The order of the low levels of CHeH⁷⁺ (line, R = 0.8 bohr)

Two electrons move in the continuum around fixed nuclei: He, C and H lie on a line in that order, with spacing R, where R = 0.8. In atomic units Ĥ = h₁ + h₂ + 1/r₁₂, with h = −∇²/2 − 2/r_He − 6/r_C − 1/r_H. Energies omit the nuclear repulsion, 6/0.8 + 12/0.8 + 2/1.6 = 23.75. The point group is C∞v, of whose rotations about the z axis only multiples of 45° are used to sort the states. Levels are numbered 1¹Σ⁺, 2¹Σ⁺, … in each sector. How much of their order can be proved?

Bounds are rounded outwards (lower ones down, upper ones up). Gaps come from the printed numbers.

The states of h below −3.4 are counted by the eigenvalues above 1 of its Birman–Schwinger kernel. Expanding that in 1518 Sturmians, with a bound on the rest, shows that eigenvalue number 15 is at most 0.916, so there are only 14: 6×σ + 3×π + δ. Gaussian orbitals |i⟩ approximate those, and 6×σ + 3×π + δ more allow for correlation. Bounds on their residuals prove h ≥ Σ eᵢ|i⟩⟨i| − 3.4(1 − P), where P projects on all 28. These are the main ones used below, with their radius about the centre of charge, their mean inverse distance from each kind of centre (which shows where they sit) and their e:

orbital | √⟨r²⟩ | ⟨1/r_He⟩ | ⟨1/r_C⟩ | ⟨1/r_H⟩ | e
1σ | 0.301 | 1.26 | 5.99 | 1.24 | −21.761
2σ | 0.771 | 2.48 | 1.62 | 0.86 | −9.411
3σ | 0.957 | 0.82 | 1.69 | 1.80 | −7.638
1π | 0.803 | 1.08 | 1.66 | 0.99 | −7.540
4σ | 1.2 | 1.27 | 1.10 | 1.04 | −5.029
2π | 1.3 | 0.96 | 0.92 | 0.83 | −4.393
5σ | 1.6 | 1.00 | 0.90 | 0.65 | −4.264

Without repulsion a configuration has its bare energy, the sum of its e. A state with an electron outside P is only known to lie above −21.761 − 3.4 = −25.161, a ceiling on every bound from these orbitals. Bazley's projection restores part of the repulsion: by Cauchy–Schwarz, 1/r₁₂ is at least the operator that is (Q r₁₂ Q)⁻¹ on a set Q of configurations and 0 elsewhere, so that replacement lowers every level. Here Q holds all 784 products, and the true Ĥ in the same space gives upper bounds (14 s). Each gap is relative to the level's distance below the one-electron ion at −21.759.

level | leading configuration (uncertified) | its bare energy | lower | upper | gap
1¹Σ⁺ | (1σ)² 99% | −21.761 − 21.761 = −43.522 | −40.216 | −39.919 | 1.6%
1³Σ⁺ | 1σ 2σ 99% | −21.761 − 9.411 = −31.172 | −29.827 | −29.811 | 0.20%
2¹Σ⁺ | 1σ 2σ 98% | −21.761 − 9.411 = −31.172 | −29.649 | −29.594 | 0.70%
2³Σ⁺ | 1σ 3σ 99% | −21.761 − 7.638 = −29.399 | −28.152 | −28.133 | 0.30%
3¹Σ⁺ | 1σ 3σ 97% | −21.761 − 7.638 = −29.399 | −27.950 | −27.874 | 1.2%
1³Π | 1σ 1π 98% | −21.761 − 7.540 = −29.301 | −27.902 | −27.878 | 0.39%
1¹Π | 1σ 1π 97% | −21.761 − 7.540 = −29.301 | −27.749 | −27.691 | 0.98%
3³Σ⁺ | 1σ 4σ 99% | −21.761 − 5.029 = −26.790 | −25.809 | −25.773 | 0.90%
4¹Σ⁺ | 1σ 4σ 97% | −21.761 − 5.029 = −26.790 | −25.785 | −25.741 | 1.1%
2³Π | 1σ 2π over 99% | −21.761 − 4.393 = −26.154 | −25.295 | −25.254 | 1.2%
2¹Π | 1σ 2π 99% | −21.761 − 4.393 = −26.154 | −25.288 | −25.243 | 1.3%
4³Σ⁺ | 1σ 5σ 97% | −21.761 − 4.264 = −26.025 | −25.264 | −25.235 | 0.83%

The same calculation puts every other level at −25.206 or above, so exactly 4·1 + 2·2 + 4·3 + 2·6 = 32 states lie lower, counting each level's spin and spatial degeneracy. The proved order is 1¹Σ⁺ < 1³Σ⁺ < 2¹Σ⁺ < 2³Σ⁺ < {3¹Σ⁺, 1³Π} < 1¹Π < {3³Σ⁺, 4¹Σ⁺} < {2³Π, 2¹Π, 4³Σ⁺}, with overlapping enclosures in braces.

Separate Temple–Lehmann bounds with correlated Gaussians narrow 1¹Σ⁺ to [−39.9313296, −39.9312815], 1³Σ⁺ to [−29.813325, −29.812738], 2¹Σ⁺ to [−29.59885, −29.59823], 3¹Σ⁺ to [−27.8877, −27.8864] and 1³Π to [−27.88367, −27.88228]. That sharpens the order to 1¹Σ⁺ < 1³Σ⁺ < 2¹Σ⁺ < 2³Σ⁺ < 3¹Σ⁺ < 1³Π < 1¹Π < {3³Σ⁺, 4¹Σ⁺} < {2³Π, 2¹Π, 4³Σ⁺}.

Where one configuration makes up at least half of both a triplet and a singlet of the same symmetry, the best of these enclosures test Hund's rule. The means are those of the pure configuration in each spin:

configuration | levels | ⟨r₁₂⟩ | ⟨1/r₁₂⟩ | singlet − triplet | lower level
1σ 2σ | 1³Σ⁺, 2¹Σ⁺ | 0.834, 0.787 | 1.40, 1.66 | [0.213888, 0.215095] | triplet
1σ 3σ | 2³Σ⁺, 3¹Σ⁺ | 0.904, 0.878 | 1.29, 1.60 | [0.2453, 0.2656] | triplet
1σ 1π | 1³Π, 1¹Π | 0.811, 0.758 | 1.47, 1.73 | [0.13328, 0.19267] | triplet
1σ 4σ | 3³Σ⁺, 4¹Σ⁺ | 1.13, 1.12 | 1.04, 1.09 | [−0.012, 0.068] | undecided
1σ 2π | 2³Π, 2¹Π | 1.28, 1.28 | 0.913, 0.930 | [−0.034, 0.052] | undecided